Torsional levels of 2,3-difluorophenol

Let φ be the C(also bonded to C and F)–C–O–H dihedral angle of 2,3-difluorophenol (SMILES Oc1cccc(F)c1F). In cm⁻¹, on 2π-periodic functions,

H = −F d²/dφ² + V, F = 20.8, V = 1094 − 410 cos φ − 692 cos 2φ − 10 cos 3φ + 18 cos 4φ.

V was fitted to MP2/def2-TZVP energies along a relaxed scan (rms error 1 cm⁻¹), and F to the inverse reduced moment of inertia; the rounded numbers define H. Let E₀ < E₁ < … be the levels whose states are even in φ. Bound the ground level E₀ and the spacings above it, and find what they prove about the shape of 2,3-difluorophenol. All claims are about this model, not about experiment.

Bounds, including derived ones, the tabulated min U and any figure marked "at least", are rounded outwards (lower ones down, upper ones up). Percentages come from the printed numbers.

Between 0° and 180°, V peaks at 97° (1827.7). The well at 0° has V = 0.00 and V″ = 2980.0, so its harmonic quantum is √(2·20.8·2980.0) = 352.09 and its harmonic ground level 176.05. The well at 180° has V = 840.00 and V″ = 1980.0, so its harmonic quantum is √(2·20.8·1980.0) = 287.00 and its harmonic ground level 983.50.

For any S(φ), Barta's inequality with exp S gives E₀ ≥ min U, where U = V − 20.8(S″ + S′²). A cosine series S makes U a polynomial in cos φ, whose minimum is checked by Sturm's theorem.

S = 8.27 cos φ gives U ≈ 382.714 − 237.984 cos φ + 19.286 cos 2φ − 10.000 cos 3φ + 18.000 cos 4φ, with the minimum 171.462 at 14°.

S = 8.886 cos φ − 0.15 cos 2φ gives a U with the minima 172.192 at 14° and 172.521 at 96°.

S = 8.69555 cos φ − 0.037179 cos 2φ − 0.0284464 cos 3φ gives a U with the minima 172.44859 at 10° and 172.44859 at 33°.

cosines in S | best min U found | distance to the upper bound 172.449663, relative to the zero-point energy 172 | time
1 | 171.46 | 0.58% | 100 ms
2 | 172.19 | 0.15% | 100 ms
3 | 172.4485 | 0.00068% | 200 ms
4 | 172.449625 | 2.2×10⁻⁵% | 300 ms

Excited levels need another argument. Keep cos mφ for m ≤ M. Within the omitted waves H ≥ 20.8m², and only the first 4 of them couple back, so a finite matrix bounds every level from below. That floor passes E₂ only from m ≈ √(979.6/20.8) = 6.9. The upper ends are Ritz values, and the results after this table use M = 20. Rows that would repeat the one above are left out.

M | E₀ | E₂ | time
4 | [104, 198] | [627, 1129] | 6 ms
8 | [172.39, 172.53] | [979.536, 979.562] | 8 ms
12 | [172.449659, 172.449673] | [979.552626, 979.552627] | 10 ms
16 | [172.449662, 172.449663] | [979.552626, 979.552627] | 10 ms

In this table Barta's bound with 4 cosines is passed at M = 12. The lowest harmonic level, 176.05, is too high by at least 3.5.

With E₁ in [829.2425, 829.2426], the spacing E₁ − E₀ is 656.79 to 656.80. The same truncation works in the other sector, where the bounds are subtracted before rounding. Among sin mφ, the lowest level is 337.00 to 337.01 above E₀. E₀ is about 1655.3 below the lowest peak, at 97°.

Which levels belong to the well at 180°? A Ritz vector's residual, over the certified distance to the neighbouring levels, bounds the error in any probability (Davis–Kahan), here by 3×10⁻⁸. The weights from 97° to 180°, with its symmetric images, are:

level | energy | weight
E₀ | [172.449662, 172.449663] | ≤ 0.001
E₁ | [829.2425, 829.2426] | ≤ 0.001
E₂ | [979.552626, 979.552627] | ≥ 0.999

So E₂ is the first of these levels to lie mostly in that range, and it is below the well's rim, 1827.7. That conformer of 2,3-difluorophenol is 807.10 to 807.11 cm⁻¹ above the ground level. Against the well at 0°, the minima alone would say 840.00, and the harmonic levels 807.45.

Gaps and ratios use the printed bounds unless stated. Intermediate decimals and uncertified values are each rounded from full precision.